Weighted clusters for the spin-1/2 XXZ model on the square-hexagon-dodecagon lattice, J = (0.5, 1, 0.2), Δ = 0.5

Spins 1/2 sit on the infinite square-hexagon-dodecagon lattice (4.6.12). Its 2D cell has twelve sites (A1 to A12), and A10(−1,1) is A10 shifted by (−1,1) cells. Each cell's 18 bonds form three symmetry classes:
class 1, J₁ = 0.5: A1–A4, A2–A3, A5–A6, A7–A9, A8–A11, A10–A12 (making dimers)
class 2, J₂ = 1: A1–A2, A3–A4, A5–A11, A6–A8, A7–A10, A9–A12 (making dimers)
class 3, J₃ = 0.2: A1–A5, A2–A10(−1,1), A3–A8(0,1), A4–A9, A6–A7, A11–A12(−1,0) (making dimers)
H = Σ J (SˣᵢSˣⱼ + SʸᵢSʸⱼ + Δ SᶻᵢSᶻⱼ) counts each bond once, with Δ = 0.5 and ħ = 1. Bound the ground-state energy per site, e.

Bounds are rounded outwards (lower ones down, upper ones up). Gaps and percentages come from the printed numbers.

Let t₁, t₂, t₃ be the means of ⟨SˣSˣ + SʸSʸ⟩ over each class and z₁, z₂, z₃ those of ⟨SᶻSᶻ⟩ over each class. Then e = 0.25 t₁ + 0.5 t₂ + 0.1 t₃ + 0.125 z₁ + 0.25 z₂ + 0.05 z₃. One bond splits by its total Sᶻ, with levels −0.3125, 0.1875, 0.0625 in class 1; −0.625, 0.375, 0.125 in class 2; −0.125, 0.075, 0.025 in class 3. Term by term, e ≥ −(1/2) × 0.3125 − (1/2) × 0.625 − (1/2) × 0.125 > −0.5313.

Any state bounds e from above. These repeat a unit along the given cell vectors, perhaps with commuting or disjoint gates on top, so that interval arithmetic can evaluate them on the infinite lattice.
optimized unit | repeated by | e ≤
twelve unentangled spins | (1,0) (0,1) | −0.2125 + 10⁻⁶
twelve spins with 18 commuting gates exp(−iθSᶻSᶻ), one a bond, in local axes | (1,0) (0,1) | −0.3128
one 12-site cluster | (1,0) (0,1) | −0.3399
one 12-site cluster joined by three 4-site gates | (1,0) (0,1) | −0.3406

For Anderson's cluster bound, spread one cell's total couplings, 3 for t₁, 6 for t₂, 1.2 for t₃, 1.5 for z₁, 3 for z₂ and 0.6 for z₃, over the matching terms in a cluster, to make an operator W. Averaged over its symmetry copies, ⟨W⟩ = 12e in the ground state, so e ≥ λ/12 for its lowest eigenvalue λ. The weights can be tuned, and other terms added with weights that cancel over equivalent places, since neither changes that average. These are six of 50 clusters tried with tuned weights, each the best trade-off of bound and simplicity in its size range, except V, picked as a weaker contrast:
I, a class-2 bond with its four neighbours: A1, A2, A3, A4, A5, A10(−1,1)
II, a class-2 bond with its four neighbours and two further sites: A1, A2, A3, A4, A5, A10(−1,1), A11, A7(−1,1)
III, a class-3 bond with its four neighbours and four further sites: A1, A5, A4, A6, A2, A11, A3, A8, A12(−1,0), A10(−1,1)
IV, a class-3 bond with its four neighbours and six further sites: A1, A5, A4, A6, A2, A11, A3, A8, A12(−1,0), A10(−1,1), A9(−1,0), A7(−1,1)
V, a square with its four neighbours and four further sites: A1, A2, A3, A4, A5, A9, A8(0,1), A10(−1,1), A6, A7, A11(0,1), A12(−1,1)
VI, a class-1 bond with its four neighbours and eight further sites: A1, A4, A2, A3, A5, A9, A6, A7, A8(0,1), A10(−1,1), A11, A12, A6(0,1), A7(−1,1)

The table has certified lower bounds on e, with the number of free weights in brackets. The gap is from a row's best bound to the best trial state's energy, relative to that energy's magnitude, 0.3406.
cluster | sites | bonds by class | equal weights | tuned weights | added pair terms | added four-site terms | gap | seconds
I | 6 | 2+2+2 | −0.3472 | −0.3451 (2) | none free | −0.3451 (3) | 1.3% | 0.3
II | 8 | 2+4+2 | −0.3706 | −0.3433 (4) | −0.3431 (6) | −0.3431 (9) | 0.73% | 0.6
III | 10 | 4+4+3 | −0.3443 | −0.3421 (6) | −0.3419 (14) | not run | 0.38% | 0.7
IV | 12 | 4+6+3 | −0.3573 | −0.3420 (8) | −0.3417 (28) | not run | 0.32% | 4
V | 12 | 6+2+6 | −0.4215 | −0.3435 (4) | −0.3427 (10) | not run | 0.62% | 2
VI | 14 | 4+6+5 | −0.3641 | −0.3415 (12) | −0.3414 (52) | not run | 0.23% | 27
On VI, tuned weights close 96% of the gap from −0.3641 and added pair terms 0.43%. The 10 sites of III beat the 12 of V by 0.0008.

Number the sites of III from 1 to 10. Each row's terms share its weight evenly.
for | terms | equal weight | mean in a ground state of that W | tuned weight
t₁ | 1–3, 2–4 | 1.5 | −0.191 | 1.5
t₁ | 5–7, 6–8 | 1.5 | −0.189 | 1.5
t₂ | 1–5, 2–6 | 3 | −0.443 | 5.8
t₂ | 3–7, 4–8 | 3 | −0.457 | 0.2
t₃ | 1–2 | 0.4 | −0.069 | 0.7
t₃ | 5–10, 6–9 | 0.8 | −0.120 | 0.5
z₁ | 1–3, 2–4 | 0.75 | −0.062 | 1
z₁ | 5–7, 6–8 | 0.75 | −0.061 | 0.5
z₂ | 1–5, 2–6 | 1.5 | −0.205 | 1.9
z₂ | 3–7, 4–8 | 1.5 | −0.216 | 1.1
z₃ | 1–2 | 0.2 | −0.015 | 0.3
z₃ | 5–10, 6–9 | 0.4 | −0.031 | 0.3
Equal weights let t₂ be −0.457 on 3–7 but −0.443 on the equivalent 1–5. Tuning gives these two terms the weights 0.10 and 2.9, and both means become −0.452 in a mixture of the tuned W's lowest states. For total Sᶻ = 0, 1, 2, 3, 4, W's lowest levels are −4.1051, −4.1018, −3.7212, −3.2903, −1.2247, and no other sector goes below the least of them. With these rounded weights, interval Cholesky factorization proves W ≥ −4.1052, so e ≥ −0.3421.

That optimum still tells apart operators that the lattice makes equivalent. Added terms equalize the set below, the best of up to four tried, using one of the eight further free weights.
added terms | mean beforehand | weight
SˣSˣ + SʸSʸ on 1–8, 2–7 | −0.038 | 0.17
SˣSˣ + SʸSʸ on 3–10, 4–9 | −0.069 | −0.17
The twelve earlier weights are now 1.44, 1.56, 5.83, 0.17, 0.58, 0.62, 0.8, 0.7, 2.3, 0.7, 0.34, 0.26. With this rounding, W ≥ −4.1022, so e ≥ −0.3419, a gain of 0.0002.

The best lower bound is the table's entry for VI with added pair terms, whose certificate isn't printed. So −0.3414 ≤ e ≤ −0.3406. Quantum Monte Carlo on 768 sites at temperature 1/40 gives an uncertified −0.3408 ± 0.0001.

Retuning cluster IV, without added terms, at other values of Δ gives these bounds, beside some of its uncertified means:
Δ | e ≥ | z₁ | z₂ | z₃
−0.1 | −0.2736 | −0.05 | −0.18 | −0.01
0.1 | −0.2950 | −0.05 | −0.19 | −0.01
0.3 | −0.3178 | −0.06 | −0.21 | −0.01
0.7 | −0.3672 | −0.07 | −0.22 | −0.01
0.9 | −0.3934 | −0.08 | −0.22 | −0.02
1.3 | −0.4485 | −0.10 | −0.23 | −0.03
Used as a trial state at another Δ, the original ground state has energy e + (0.25 z₁ + 0.5 z₂ + 0.1 z₃)(Δ − 0.5), which can't be below that row's bound. Since e ≤ −0.3406, Δ = 0.9 gives 0.25 z₁ + 0.5 z₂ + 0.1 z₃ ≥ (−0.3934 + 0.3406)/0.4 ≥ −0.132 and Δ = 0.1 gives 0.25 z₁ + 0.5 z₂ + 0.1 z₃ ≤ (−0.2950 + 0.3406)/(−0.4) ≤ −0.114.